Bounds on the magnetization curve of the mixed-spin (1/2, 3/2) Heisenberg antiferromagnet on the two-sublattice body-centred cubic lattice

Spins 1/2 (A sites) and 3/2 (B sites) sit on the infinite body-centred cubic lattice. Its 3D cell has two sites (A, B), and B(−1,0,0) is B shifted by (−1,0,0) cells. Each cell's eight bonds are equivalent, with J = 1: A–B, A–B(−1,0,0), A–B(0,−1,0), A–B(0,0,−1), A–B(−1,−1,0), A–B(−1,0,−1), A–B(0,−1,−1), A–B(−1,−1,−1).
H = Σ J Sᵢ·Sⱼ − h Σ Sᶻᵢ counts each bond once, with ħ = 1. Bound the ground-state energy per site e at every h ≥ 0, and the field h* at which all spins become polarized.

Decimal bounds and ranges are rounded outwards (lower ends down, upper ends up). Gaps come from the rounded bounds.

Let c be the mean of ⟨S·S⟩ over the bonds, and m that of ⟨Sᶻ⟩, which by site letter is m = (1/2)m(A) + (1/2)m(B). Then e = 4c − hm. A piece with total spin T has Tᶻ ≤ T, so any rising line under its levels, plotted against T, is an operator inequality in Tᶻ. Averaged over the piece's symmetry copies, it holds for these means in any state. S₁, S₂, … are a piece's spins as listed, and a sum of spins shares its letter with its quantum number.

The bond A–B has levels −5/4, 3/4 at T = 1, 2, so c ≥ max[−5/4, 2m(A) + 2m(B) − 13/4].
(a) On the eight-arm star {A, B, B(−1,0,0), B(0,−1,0), B(0,0,−1), B(−1,−1,0), B(−1,0,−1), B(0,−1,−1), B(−1,−1,−1)}, K = S₂+…+S₉ and T = S₁+K give S₁·K = (1/2)T(T+1) − (1/2)K(K+1) − 3/8. Its lowest level for each T is −1, −3/2, −2, −5/2, −3, −7/2, −4, −9/2, −5, −11/2, −6, −13/2, 6 at T = 1/2, 3/2, 5/2, 7/2, 9/2, 11/2, 13/2, 15/2, 17/2, 19/2, 21/2, 23/2, 25/2, and Tᶻ averages to m(A) + 8m(B). So
  8c ≥ max[−13/2, (25/2)m(A) + 100m(B) − 601/4].

Minimizing e under these, with c ≤ 3/4, |m(A)| ≤ 1/2 and |m(B)| ≤ 3/2, gives a broken line:
h | optimal c | optimal m(A), m(B) | e ≥
0 to 16 | −13/16 | −1/4, 47/32 | −13/4 − (39/64)h
above 16 | 3/4 | 1/2, 3/2 | 3 − h
As e is concave in h, and its slope is at least −1, only the corners need proof, each by a positive combination of the inequalities:
  h = 0: e = 4c ≥ −13/4
  h = 16: e = 4(c − 2m(A) − 2m(B)) ≥ −13

Trial states give upper bounds. In the cone state the spins have azimuth 0° at A, 180° at B in every cell, and one polar angle θ. So e ≤ −3 sin²θ + 3 cos²θ − h cos θ, which is least at cos θ = (1/12)h, up to 1.
State 1 has A down and the rest up: c = −3/4 and m = 1/2, so e ≤ −3 − (1/2)h.
State 2 has all spins up: c = 3/4 and m = 1, so e ≤ 3 − h.

The pieces are added one at a time below. Gaps are relative to 3.000, the size of the trial energy at h = 0. The last column is what the inequalities allow once e is at most the trial energy, before that is rounded.
h | e ≥ from bonds | with (a) | e ≤ | gap | m over its saturated value
0 | −5.000 | −3.250 | −3.000 (state 1) | 8.3% | ≤ 0.63
2.5 | −6.250 | −4.774 | −4.250 (state 1) | 17% | 0.40 to 0.65
5 | −7.500 | −6.297 | −5.500 (state 1) | 27% | 0.45 to 0.69
7.5 | −8.750 | −7.821 | −6.750 (state 1) | 36% | 0.46 to 0.74
10 | −10.000 | −9.344 | −8.000 (state 1) | 45% | 0.47 to 0.84
12.5 | −11.250 | −10.868 | −9.500 (state 2) | 46% | 0.50 to 1.00
15 | −12.500 | −12.391 | −12.000 (state 2) | 13% | 0.58 to 1.00

Above h = 16 the lower bound equals the polarized state's energy, so h* ≤ 16. The cone is lower than that state up to h = 12. Small tilts εu, with u = 3, −1 on A, B, do better. As Σ(uᵢ − uⱼ)² is 128, they change a cell's energy by ε²/2 times hΣSᵢuᵢ² − ΣJSᵢSⱼ(uᵢ − uⱼ)² = 6h − 96, which is negative for h < 16. So h* = 16 exactly.